Ising ring of five spins with a mode that stretches two bonds

With Pauli matrices X, Y, Z, and no cut-off on the quanta, whose energy is the unit,
H = h + a†a + gV(a + a†), g = 0.5,
h = X₁ + X₂ + X₃ + X₄ + X₅ + Z₁Z₂ + Z₁Z₅ + Z₂Z₃ + Z₃Z₄ + Z₄Z₅,
V = Z₂Z₃ + Z₄Z₅.
Enclose the lowest energy E.

Bounds are rounded outwards (lower ones down, upper ones up). Gaps come from the printed numbers.

h has the lowest level −6.155. With |A|² = A†A, dropping |a + gV|² leaves h − 0.25V² ≥ −6.754, where
V² = 2 + 2Z₂Z₃Z₄Z₅.
The bound ignores the commutators
C = [h, V] = −2i(Y₂Z₃ + Z₂Y₃ + Y₄Z₅ + Z₄Y₅),
D = [V, C] = −4(X₂ + X₃ + X₄ + X₅),
C†C = 16 + 8(X₂X₃ + X₄X₅) + 8(Y₂Z₃Y₄Z₅ + Y₂Z₃Z₄Y₅ + Z₂Y₃Y₄Z₅ + Z₂Y₃Z₄Y₅).

Eigenstates have ⟨[H, Va]⟩ = ⟨(C − V)a − gV²⟩ = 0. Adding cg times this and its adjoint turns the square into |a + g(1 − c)V − gcC|², and leaves h − g²[(1 + c²)V² − c(1 − c)D + c²C†C]. Its lowest level, a lower bound on E for any c, is at least −6.626 at c = 0.05, −6.554 at 0.1, −6.538 at 0.15, −6.582 at 0.2 and −6.687 at 0.25 (near the best of eleven values tried, 8 ms in all). For c = 0.15 the operator is
h − 0.255625V² + 0.031875D − 0.005625C†C = −0.60125 + X₁ + 0.8725(X₂ + X₃ + X₄ + X₅) + Z₁Z₂ + Z₁Z₅ + Z₂Z₃ + Z₃Z₄ + Z₄Z₅ − 0.045(X₂X₃ + X₄X₅) − 0.045(Y₂Z₃Y₄Z₅ + Y₂Z₃Z₄Y₅ + Z₂Y₃Y₄Z₅ + Z₂Y₃Z₄Y₅) − 0.51125Z₂Z₃Z₄Z₅.

The adiabatic bound works with the coordinate q = (a + a†)/2 instead. The zero-point energy of an oscillator of frequency κ gives a†a ≥ (1 − κ²)q² − (1 − κ)/2, and what is left can be minimized at each q. The lowest level of h + qV is concave in q, so it lies above its chords, and its slope is at most 2 in size. At q = −1.2, −1, …, 1.2 it is at least −5.748, −5.731, −5.748, −5.8, −5.886, −6.005, −6.156, −6.337, −6.545, −6.777, −7.032, −7.305, −7.595. With κ = 0.4 the worst piece is −6.012 − 1.275q + 0.84q² − 0.3, at q ≈ 0.759, so E ≥ −6.796. A finer and wider grid gives −6.795 at κ = 0.4, and a coherent state at q = 0.6 gives E ≤ −6.416.

Ritz gives −6.381 with 1 quantum, −6.451 with 2, −6.47605 with 4 and −6.4769776 with 8. From below, E ≥ x if every 32×32 pivot Fₙ = h + n − x − (n + 1)g²VFₙ₊₁⁻¹V is positive, where a completed square shows Fₙ ≥ n/2 for large n. With that and Ritz at 17 quanta, E is in [−6.4769779, −6.4769778] (30 ms). Relative to the shift from h's level (≈ 0.322) the gaps are 86% (square), 19% (commutator) and 99% (adiabatic).

uncertified means | h | V² | D | C†C
lowest level at c = 0 | −6.11 | 2.57 | 12.48 | 27.54
at c = 0.15 | −6.08 | 2.65 | 11.80 | 28.48
Ritz state, with ⟨a†a⟩ ≈ 0.36 | −6.02 | 2.66 | 11.52 | 29.46

As g varies, with the lower bounds on the left:
g | square | commutator (c) | adiabatic (κ) | E | coherent state
0.125 | −6.191 | −6.176 (0.15) | −6.269 (0.88) | [−6.172, −6.171] | −6.166
0.25 | −6.297 | −6.238 (0.15) | −6.405 (0.75) | [−6.222, −6.221] | −6.202
0.375 | −6.481 | −6.353 (0.15) | −6.574 (0.6) | [−6.316, −6.315] | −6.276
0.5 | −6.754 | −6.538 (0.15) | −6.795 (0.4) | [−6.477, −6.476] | −6.416
0.75 | −7.618 | −7.251 (0.1) | −7.564 (0.15) | [−7.161, −7.160] | −7.102
1 | −8.998 | −8.615 (0.1) | −8.997 (0.05) | [−8.541, −8.540] | −8.511